Delsarte–Yudin bounds for 27 particles on a circle with the dome-shaped repulsion max(0, 1 − (r/1.4)²)²

N = 27 classical particles lie on the unit circle in ℝ², and r is the chord between two. The energy E sums max(0, 1 − (r/1.4)²)² over all 351 pairs, and E₀ is its minimum. Particles may coincide.

Bounds are rounded outwards (lower ones down, upper ones up). Gaps and the slack on the trial come from the printed bounds, and shares of the slack are rounded so that they add up.

Write max(0, 1 − (r/1.4)²)² as f(t), with t = x·y = 1 − r²/2. For a pair at the angle θ put P_k(t) = cos kθ. By the addition theorem, each structure factor S_k = 1 + (2/27) Σ_pairs P_k(t) is a sum of squares. For h = Σ c_k P_k,
E = 364.5 c₀ − 13.5 h(1) + Σ_pairs (f − h) + 13.5 Σ_(k≥1) c_k S_k,
so E₀ ≥ 364.5 c₀ − 13.5 h(1) if h ≤ f and c₁, c₂, … ≥ 0. Numerically f = 0.247 + 0.421 P₁ + 0.251 P₂ + 0.0883 P₃ + 0.00177 P₄ − 0.0126 P₅ − 0.000756 P₆ + 0.00417 P₇ + … The negative P₅ term rules out h = f.

Linear programs find h, and interval arithmetic proves h ≤ f. The dual optimum (uncertified) gives a particle w partners at each contact point t, and its first negative S_k shows the least degree worth trying next. Up to degree 1 nothing beats h = 0 noticeably.
degree | t (w) with w ≥ 0.01 | f(t) | lower bound | next S_k ≤ −0.002 (k ≤ 30) | seconds
2 | −1 (8.9), 0.46 (17.1) | 0, 0.202 | 46.5 | S₃ = −25 | 0.03
3 | −0.823 (10.4), 0.274 (11), 1 (4.6) | 0, 0.067, 1 | 72.029 | S₆ = −2.6 | 0.02
6 | −0.809 (10.8), 0.309 (10.8), 1 (4.4) | 0, 0.087, 1 | 72.080 | – | 0.02

The best of 300 descents puts the particles on 5 sites, to within r = 0.02: 2 sites holding 6 and 3 sites holding 5. Pairs of sites lie at t = −0.855 (×2), −0.789 (×2), −0.747 (×1), 0.245 (×1), 0.294 (×2), 0.356 (×2). Its S_k start 0.031, 0.0082, 0.034, 0.72, 26, 0.26, 0.0046. Its verified energy gives 72.080 ≤ E₀ ≤ 72.441. Random positions average 86.79, so the correlation energy (the amount that the upper bound saves) is 14.35. Relative to the correlation energy, the gap is 181% at degree 2, 2.9% at 3 and 2.5% at 6.

A short certificate is exactly
h = 0.23459 + 0.4215 P₁ + 0.2595 P₂ + 0.0844 P₃,
with h ≤ f proved on 11 subintervals. It has h(1) = 0.99999 against f(1) = 1, so E₀ ≥ 72.008. Its slack on the trial is 0.433. From unrounded values, the S_k supply 55.8% of that, including S₁ (40.2%), S₂ (6.6%) and S₃ (9.0%). The table shares out the rest, assigning the trial's pairs to the nearest local minimum of f − h.
t | P₁, P₂, P₃ | f | h | pairs | share of slack
−0.823 | −0.823, 0.355, 0.239 | 0 | −0.00008 | 145 | 21.9%
0.274 | 0.274, −0.85, −0.74 | 0.06718 | 0.06711 | 146 | 22.2%
1 | 1, 1, 1 | 1.00000 | 0.99999 | 60 | 0.1%

The same h gives E₀ ≥ 0.117295N² − 0.499995N for every N.
N | lower | trial's sites × occupancy | upper
25 | 60.8095 | 5×5 | 60.8719
26 | 66.291 | 1×6 + 4×5 | 66.639
27 | 72.008 | 2×6 + 3×5 | 72.441
28 | 77.959 | 3×6 + 2×5 | 78.374
29 | 84.145 | 4×6 + 1×5 | 84.483

Must particles come close? If all pairs have r ≥ r₀, h ≤ f is only needed there, and degree 30 gives E ≥ 72.097 for r₀ = 0.02, E ≥ 72.181 for r₀ = 0.05 and E ≥ 73.240 for r₀ = 0.1. The last exceeds the upper bound, so every ground state has a pair with r < 0.1.